TM gap above band 1 of a centred rectangular photonic crystal of round rods, with plane group c2mm

Light in the plane of an infinite crystal obeys −∇²E = (2πν)² εE, for the field perpendicular to the plane, where ν is 1 over the vacuum wavelength. The cell is spanned by perpendicular vectors of lengths 1 and 1.25, with the extra translation (1/2, 1/2). With centres in fractional coordinates, ε = 16 in a disc of radius 0.09 centred at (0, 0); ε = 16 in discs of radius 0.06 centred at (1/4, 1/4) and (1/4, 3/4); and ε = 1 elsewhere. Bound max ν₁(k) and min ν₂(k) over the Brillouin zone.

Bounds, including that on |k|, are rounded outwards (lower ones down, upper ones up). So are the percentages that bound gap/midgap, which come from the printed bounds on ν.

Wave vectors are listed in the reciprocal basis, so exp(2πi G·r) is periodic for integers G = (h, j) with h + j even, and |G|² = h² + 0.64j². The discs fill f = 2×π×0.09²/1.25 ≈ 0.04072 and 4×π×0.06²/1.25 ≈ 0.03619 of the cell. So ε has mean 2.154 and Fourier coefficients 15 × Σ f F S, where F = 2J₁(x)/x at x = 2π|G| × radius, and S is the mean of exp(−2πi G·r) over the centres. These are the first few, with each entry calculated from unrounded values:

G | G² | x | F | S | coefficient
(1, 1) | 1.64 | 0.72, 0.48 | 0.936, 0.971 | 1, 0 | 0.572
(0, 2) | 2.56 | 0.90, 0.60 | 0.901, 0.955 | 1, −1 | 0.032
(2, 0) | 4 | 1.13, 0.75 | 0.848, 0.931 | 1, −1 | 0.013
(2, 2) | 6.56 | 1.45, 0.97 | 0.760, 0.888 | 1, 1 | 0.946
(1, 3) | 6.76 | 1.47, 0.98 | 0.753, 0.885 | 1, 0 | 0.460
(3, 1) | 9.64 | 1.76, 1.17 | 0.661, 0.838 | 1, 0 | 0.404
(0, 4) | 10.24 | 1.81, 1.21 | 0.643, 0.829 | 1, 1 | 0.843

Write [g] for a function's matrix in the kept plane waves. Ritz's method, with [ε], gives upper bounds. By Cauchy–Schwarz, multiplication by a positive g is at least the operator that is [1/g]⁻¹ on those waves and 0 on the rest. Apply that to g = c − ε, with a constant c > 16. The omitted waves then decouple and see ε = c. So replacing [ε] by c − [1/g]⁻¹ gives lower bounds, so long as each omitted wave has |k + G|² ≥ cν².

For example, at k = (1/2, 1/2) keep the two waves with |k + G|² = 0.41, the next having 1.69. The better standing wave puts 0.0769 + 0.0381 of its square in the discs, so ν₁² ≤ 0.41/(0.1150×16 + 0.8850×1), or ν₁ ≤ 0.388. For ν = 0.273, c ≈ 22.68, and the replacement's larger eigenvalue is c − 1/(0.1150×0.14970 + 0.8850×0.046125) ≈ 5.449, at most |k|²/ν² ≈ 5.501. So ν₁ ≥ 0.273 there.

Symmetry and time reversal leave 1/4 of the zone, a quadrilateral with corners Γ = (0, 0), (0, 1), (41/50, 0) and (9/50, 1). There |k| ≤ 0.820, so c = (least omitted |G| − 0.820)²/0.63², rounded down, serves up to ν = 0.63. Where a coarse search puts the edges:

waves | next G² | c | ν₁ at (0, 1) | ν₂ at (1/2, 1/2) | time
17 | 9.64 | 13.1 | ≤ 0.442, no lower bound | ≤ 0.484, no lower bound | 3 ms
41 | 23.04 | 39.9 | [0.412, 0.430] | [0.447, 0.476] | 8 ms
131 | 66.56 | 135 | [0.4246, 0.4271] | [0.4684, 0.4710] | 24 ms
349 | 179.84 | 399 | [0.42635, 0.42680] | [0.47017, 0.47079] | 0.2 s

With 349 waves, the symmetry points and corners have:

k | vacuum ν² | ν₁ | ν₂
Γ | 0, 41/25 (×4) | [0.000, 0.001] | [0.586, 0.587]
(1/2, 1/2) | 0.41 (×2) | [0.360, 0.361] | [0.470, 0.471]
(0, 1) | 16/25 (×2) | [0.426, 0.427] | [0.505, 0.506]
(41/50, 0) | 0.67 (×3) | [0.419, 0.421] | [0.515, 0.516]

The quadratic form is convex in k. So on a triangle, the top Ritz value in the centre's lowest state is greatest at a corner, and bounds ν₁ from above. Five triangles give ν₁ ≤ 0.4918:

corners | its ν there
Γ, (0, 1), (9/50, 1) | 0.1592, 0.4814, 0.4918
Γ, (41/100, 0), (1/2, 1/2) | 0.0549, 0.2699, 0.4170
Γ, (1/2, 1/2), (9/100, 1/2) | 0.0542, 0.4172, 0.2701
(9/100, 1/2), (1/2, 1/2), (9/50, 1) | 0.3038, 0.3778, 0.4672
(41/100, 0), (41/50, 0), (1/2, 1/2) | 0.3020, 0.4635, 0.3790

For ν₂, take the lower-bound form, replace it by its tangent in k at the centre, and add a large penalty, of rank one, on its own lowest state there. The least eigenvalue is then at most ν₂², and concave in k, so it's least at a corner. Five triangles give ν₂ ≥ 0.4081:

corners | its ν there
Γ, (0, 1), (9/50, 1) | 0.5045, 0.4533, 0.4520
Γ, (41/100, 0), (1/4, 1/4) | 0.5772, 0.5534, 0.5521
Γ, (1/2, 1/2), (9/50, 1) | 0.5366, 0.4081, 0.4221
(1/4, 1/4), (41/100, 0), (1/2, 1/2) | 0.5508, 0.5535, 0.4183
(41/100, 0), (41/50, 0), (1/2, 1/2) | 0.5399, 0.4883, 0.4189

Now bisect the worst cell repeatedly, each half keeping its parent's bound if that is better.

triangles | max ν₁ ≤ | min ν₂ ≥ | gap/midgap ≥ | time
2 + 2 | 0.5140 | 0.3627 | not proved | 0.2 s
5 + 5 | 0.4918 | 0.4081 | not proved | 0.5 s
20 + 20 | 0.4357 | 0.4557 | 4.4% | 2.0 s
80 + 80 | 0.4269 | 0.4701 | 9.6% | 8.0 s
80 + 240 | 0.4269 | 0.4701 | 9.6% | 23 s

So 0.4269 < ν < 0.4701 has no TM mode. Conversely ν₁ ≥ 0.42635 at (0, 1) and ν₂ ≤ 0.47079 at (1/2, 1/2), which encloses both edges and limits the ratio to 10.0%. Before rounding, the cutoff's uncertainty in those two levels makes up nearly all of the enclosures' combined width. Those two Ritz states hold 85% and 59% of their electric energy where ε = 16.

TE modes fill this gap: band 1 runs from 0 at Γ to above 0.629 at (0, 1).

With 143 waves and other sizes:

radius | max ν₁ | min ν₂
0.075, 0.045 | [0.473, 0.478] | [0.527, 0.533]
0.085, 0.055 | [0.439, 0.443] | [0.486, 0.491]
0.095, 0.065 | [0.410, 0.413] | [0.448, 0.453]
0.105, 0.075 | [0.385, 0.388] | [0.414, 0.418]

Raising ε anywhere lowers every frequency, so 0.443 < ν < 0.448 stays free of TM modes even if each radius errs independently by up to 0.005.